Ground-state phase diagram of the hard-core lattice gas on the tetragonal lattice of chains

The infinite tetragonal lattice of chains consists of the integer points (x, y, z), with metric R² = 3x² + 3y² + z². Each site has an occupation n = 0 or 1, and H = Σ V nᵢnⱼ − Σ μ nᵢ, counting each pair once, with couplings labelled by symmetry class. No two particles may form a pair of class 1.

class | R² | example | pairs per site
1 | 1 | (0,0,0) to (0,0,1) | 1
2 | 3 | (0,0,0) to (1,0,0) | 2
3 | 4 | (0,0,0) to (1,0,1), Δz = ±1 | 4
3′ | 4 | (0,0,0) to (0,0,2), Δz = ±2 | 1

Bound the ground-state energy per site, E₀, for all real V₂, V₃, V₃′ and μ.

With spatial averages θ = ⟨n⟩ and P = ⟨nᵢnⱼ⟩, the energy per site is E = −μθ + 2V₂P₂ + 4V₃P₃ + V₃′P₃′. An inequality that holds in every state of a small cluster can be averaged over all the cluster's symmetry images. That makes it a linear constraint on these moments in any configuration, periodic or not. Below, a, b, c, … are the values on a cluster's sites, in order, and brackets give the classes of their pairs.

On the pair a (0,0,0), b (0,0,2) [in class 3′], L₁ = ⟨b(1−a)⟩ = θ − P₃′ ≥ 0.
On the right triangle a (0,0,0), b (1,0,0), c (0,0,1) [ac excluded; ab in class 2; bc in 3], the integer N = a−b+c has ⟨N⟩ = θ and ⟨N²⟩ = 3θ − 2P₂ − 2P₃, so N(N−1) ≥ 0 gives L₂ = θ − P₂ − P₃ ≥ 0.
On (0,0,0), (0,0,1), (0,0,2) [ab, bc excluded; ac in 3′], (a+b+c−1)(a+b+c−2) ≥ 0 gives L₃ = 1 − 3θ + P₃′ ≥ 0.
On a (0,0,−1), b (0,0,0), c (1,0,0), d (0,0,1) [ab, bd excluded; bc in 2; ac, cd in 3; ad in 3′], N = a+b−c+d has ⟨N⟩ = 2θ and ⟨N²⟩ = 4θ − 2P₂ − 4P₃ + 2P₃′, so N(N−1) ≥ 0 gives L₄ = θ − P₂ − 2P₃ + P₃′ ≥ 0.
On the sites of L₄, N = a+b+c+d has ⟨N⟩ = 4θ and ⟨N²⟩ = 4θ + 2P₂ + 4P₃ + 2P₃′, so (N−1)(N−2) ≥ 0 gives L₅ = 1 − 4θ + P₂ + 2P₃ + P₃′ ≥ 0.
On the rectangle a (0,0,0), b (1,0,0), c (0,0,1), d (1,0,1) [ac, bd excluded; ab, cd in 2; ad, bc in 3], N = a+b+c+d has ⟨N⟩ = 4θ and ⟨N²⟩ = 4θ + 4P₂ + 4P₃, so (N−1)(N−2) ≥ 0 gives L₆ = 1 − 4θ + 2P₂ + 2P₃ ≥ 0.

These, with the obvious P₂ ≥ 0, P₃ ≥ 0 and P₃′ ≥ 0, enclose a polytope with 7 vertices. As E is linear, its least value at a vertex bounds E₀ from below.

vertex | k with Lₖ = 0 | θ | P₂ | P₃ | P₃′ | E
I | 1, 2, 4 | 0 | 0 | 0 | 0 | 0
II | 1, 2, 3, 5, 6 | 1/2 | 1/2 | 0 | 1/2 | (2V₂ + V₃′ − μ)/2
III | 1, 2, 3, 4, 6 | 1/2 | 0 | 1/2 | 1/2 | (4V₃ + V₃′ − μ)/2
IV | 2, 3, 4, 5 | 1/3 | 1/3 | 0 | 0 | (2V₂ − μ)/3
V | 3, 4, 5, 6 | 1/3 | 0 | 1/6 | 0 | (2V₃ − μ)/3
VI | 1, 6 | 1/4 | 0 | 0 | 1/4 | (V₃′ − μ)/4
VII | 5, 6 | 1/4 | 0 | 0 | 0 | −μ/4

Periodic structures realize these:
I: the empty lattice.
II: particles only where z ≡ 0 mod 2 (2-site cell, space group P4/mmm).
III: particles only where x + y + z ≡ 0 mod 2 (2-site cell, space group I4/mmm).
IV: particles only where z ≡ 0 mod 3 (3-site cell, space group P4/mmm).
V: particles only where x + y − z ≡ 0 mod 3 (3-site cell, space group C2/m).
VI: particles only at (0,0,0), with periods (0,0,2), (1,1,0), (1,−1,0) (4-site cell, space group P4/mmm).
VII: particles only where 2x + 2y + z ≡ 0 mod 4 (4-site cell, space group I4/mmm).

As all 7 are realized, the bound is always exact. A realized vertex is a ground state wherever no adjacent vertex (in brackets) is lower, for example:
V: μ ≥ 2V₃ (I), 6V₂ + 3V₃′ ≥ 4V₃ + μ (II), 8V₃ + 3V₃′ ≥ μ (III), V₂ ≥ V₃ (IV), μ ≥ 8V₃ (VII).
VI: μ ≥ V₃′ (I), 4V₂ + V₃′ ≥ μ (II), 8V₃ + V₃′ ≥ μ (III), V₃′ ≤ 0 (VII).
VII: μ ≥ 0 (I), 4V₂ + 2V₃′ ≥ μ (II), 8V₂ ≥ μ (IV), 8V₃ ≥ μ (V), V₃′ ≥ 0 (VI).

The last table starts from the box in which each moment has its own range, and admits the Lₖ by cluster size. It counts the region's vertices and those that a structure realizes. The searches whose results were kept took 0.02 s, with candidate clusters and inequalities already listed.

inequalities | vertices | realized | relative volume
none | 16 | 1 | 512
up to 2 sites | 12 | 1 | 256
up to 3 sites | 7 | 4 | 1.88
up to 4 sites | 7 | 7 | 1.00